Stability against breakup of charges (+4, −1, −1, −1) of masses (10, 10, 1, 1) in a plane

Four point charges move in a continuous plane, with H = Σ pᵢ²/2mᵢ + Σᵢ<ⱼ qᵢqⱼ/rᵢⱼ and ħ = 1. Particles 1 to 4 have charges +4, −1, −1, −1 and masses 10, 10, 1, 1. E is the bottom of the spectrum, at zero total momentum, with identical particles symmetric in space. Labels such as 12 name groups of particles. Is there a bound state, and by how much?

All bounds are rounded outwards (lower ones down, upper ones up). Percentages come from the printed numbers and, except the first trial function's, are rounded down.

By the HVZ theorem the continuum starts at the lowest breakup into two fragments. A trial energy proves binding only against lower bounds on those. A fragment with no attraction counts as 0, and a pair with attraction −g/r and ν = 1/mᵢ + 1/mⱼ has −2g²/ν. Triples are bounded below by a verified local energy (Barta) or by their pairs. Upper bounds come from Gaussians or from their own breakups. Rounded outwards:
12: g = 4, ν = 0.2, energy −160
13, 14: g = 4, ν = 1.1, energy [−29.091, −29.090]
123, 124: [−177.868, −177.396], at least 10% below its pair 12
134: [−50.230, −50.124], at least 72% below its pair 13

The breakups, up to symmetry, are:
fragments | their charges | energy
123 + 4 | +2, −1 | [−177.868, −177.396]
12 + 34 | +3, −2 | −160
134 + 2 | +2, −1 | [−50.230, −50.124]
13 + 24 | +3, −2 | [−29.091, −29.090]
234 + 1 | −3, +4 | 0
The lowest is 123 + 4. If the lowest breakup has oppositely charged fragments, their 1/r tail binds them. Here every breakup is of that type. So the system is bound whatever a trial function gives.

A first trial function is exp(−Σ aᵢⱼrᵢⱼ²), with a₁₂ = 630, a₁₃ = a₁₄ = 9.2 and the rest zero. Its kinetic energy is Σaν ≈ (630 × 0.2 + 2 × 9.2 × 1.1) ≈ 146.2. Each ⟨1/r⟩ is √(2π/Ω), where Ω is the pair's resistance in a network of conductances aᵢⱼ: Ω₁₂ = 0.001587, Ω₁₃ = Ω₁₄ = 0.1087, Ω₂₃ = Ω₂₄ = 0.1103, Ω₃₄ = 0.2174. The potential energy is −4 × 62.92 − 8 × 7.603 + 2 × 7.547 + 5.376 ≈ −292.0. The total, about −145.8, is 18% short of −177.868.

Sums of such Gaussians, symmetrized and with every aᵢⱼ locally optimized as a random search adds terms, under a growing cap on their widths, give in ball arithmetic the upper bounds U. Margins are relative, and rounded down.
Gaussians | U | margin below −177.868 | below −177.396 (no proof) | seconds
1 | −149.2 | −16.2% | −15.9% | 0.02
3 | −181.4 | 1.98% | 2.25% | 0.05
8 | −187.4 | 5.35% | 5.63% | 0.2
20 | −188.375 | 5.90% | 6.18% | 1.0
60 | −188.543 | 6.00% | 6.28% | 3.0
200 | −188.553 | 6.00% | 6.28% | 10

U first passes −177.868 with three Gaussians. The system is bound, by at least 10.6. A separate splitting of H into triples gives E ≥ −189.68, so the binding energy is at most 12.3.

In the last trial state (⟨1/r⟩ is rounded so as to raise the energy, and ⟨r⟩ is uncertified):
pairs | qᵢqⱼ | ⟨1/r⟩ | ⟨r⟩ | ⟨r⟩ of the pair alone
12 | −4 | 79.765 | 0.0251 | 0.0250
13, 14 | −4 | 10.458 | 0.199 | 0.138
23, 24 | +1 | 9.9784 | 0.200 | –
34 | +1 | 5.6649 | 0.300 | –